30 bosons in a tilted double well with attraction: bounds from sums of squares

30 bosons share two modes, with hopping 4, energy offset 3 and on-site interaction U = −1. S_z is half the population difference, and a constant is dropped. On the 31 states of S = 15, with [S_x, S_y] = iS_z,
H = −S_z² − 8 S_x + 3 S_z.
Bound the lowest eigenvalue E.

Bounds are rounded outwards (lower ones down, upper ones up). Gaps and percentages come from the printed numbers, unless stated otherwise.

A coherent state along the unit vector n has ⟨S_x²⟩ = 217.5 n_x² + 7.5, so ⟨H⟩ = −217.5 n_z² − 120 n_x + 45 n_z − 7.5. At n = (0.249, 0, −√0.937999), E ≤ −284.97743. At the unrounded minimum the curvatures of ⟨H⟩/S are 30.2963 and 32.0978, so harmonic fluctuations would lower its −284.977453 by (√32.0978 − √30.2963)²/4, to −284.983956 (uncertified). With m the projection on the unrounded best n, the states m = 14 and 13 lie 31.2 and 60.6 above m = 15, and |⟨15|H|13⟩| ≈ 0.648. Mixing m ≥ 13 gives E ≤ −284.984391 and m ≥ 11 gives E ≤ −284.984421.

Berezin–Lieb. H is an integral over coherent-state projectors, which resolve the identity, of a function found by S_x → 16 n_x and S_x² → 16·16.5 n_x² − 8. So E is at least that function's minimum on the sphere. The function is −264 n_z² − 128 n_x + 48 n_z + 8. Adding 288.6048 (n² − 1) and completing squares, E ≥ 8 − 288.6048 − 64²/288.6048 − 24²/24.6048 ≥ −318.20729.

Real squares. Adding 1.0996 times the Casimir S_x² + S_y² + S_z² = 240 gives H + 263.904 = 1.0996 S_x² + 1.0996 S_y² + 0.0996 S_z² − 8 S_x + 3 S_z. Completing each square, E ≥ −263.904 − 4²/1.0996 − 1.5²/0.0996 ≥ −301.04511. Equality would need the sharp values S_x ≈ 3.64, S_y = 0 and S_z ≈ −15.1, against ΔS_x ΔS_y ≥ |⟨S_z⟩|/2 ≈ 7.55.

Complex squares are positive too, and bring in the commutators:
A = 1.066627 S_x − 1.06442 iS_y − 3.99143, A†A = 1.137693157129 S_x² + 1.1329899364 S_y² − 8.51473401322 S_x + 1.13533911134 S_z + 15.9315134449,
B = 0.066627 S_z − 0.01714 iS_y + 0.96779, B†B = 0.0002937796 S_y² + 0.004439157129 S_z² − 0.00114198678 S_x + 0.12896188866 S_z + 0.9366174841.
With 1.066627 times the Casimir,
H + 255.99048 = 1.066627 S_x² + 1.066627 S_y² + 0.066627 S_z² − 8 S_x + 3 S_z = A†A/1.066627 + B†B/0.066627 + r S_y² − 3.99143²/1.066627 − 0.96779²/0.066627,
where r = 1.066627 − 1.06442²/1.066627 − 0.01714²/0.066627 ≈ 1.2×10⁻⁷ > 0. So E ≥ −255.99048 − 3.99143²/1.066627 − 0.96779²/0.066627 ≥ −284.984456.

Diagonalization gives E ≤ −284.984421, which is about 0.00697 below the best coherent state's −284.977453. Gaps are shares of that 0.00697. The ground state's unrounded moments give ⟨A†A/1.066627⟩ ≈ 3.2×10⁻⁷, ⟨B†B/0.066627⟩ ≈ 3.3×10⁻⁵ and ⟨r S_y²⟩ ≈ 8.4×10⁻⁷. The harmonic estimate is too high by 6.7%. The best sums of squares of polynomials of degree d in the spin give these bounds, beside the (uncertified) moments of their dual solutions. Each row has its own certificate, which isn't printed, so d = 1 can beat the rounded squares above.
d | operators | E ≥ | gap | ⟨S_x²⟩ | ⟨S_y²⟩ | ⟨S_z²⟩ | ⟨S_x⟩ | ⟨S_z⟩ | time
1 | 4 | −284.984455 | 0.49% | 21.25 | 7.28 | 211.47 | 3.74 | −14.53 | 20 ms
2 | 9 | −284.984422 | 0.014% | 21.25 | 7.28 | 211.47 | 3.74 | −14.53 | 40 ms
exact | – | −284.984422 | – | 21.25 | 7.28 | 211.47 | 3.74 | −14.53 | –

For other spins, with the linear terms multiplied by S/15, the energy, that scale and each method's gap are below. The row S = 15 uses the figures above, and the others unrounded ones.
S | E ≤ | scale | Berezin–Lieb | real squares | d = 1 | d = 2
15 | −284.98442 | 0.00697 | 476655% | 230426% | 0.49% | 0.014%
30 | −1139.00510 | 0.0129 | 507915% | 249652% | 0.29% | ≤0.01%
60 | −4554.20012 | 0.0248 | 523825% | 259649% | 0.16% | ≤0.01%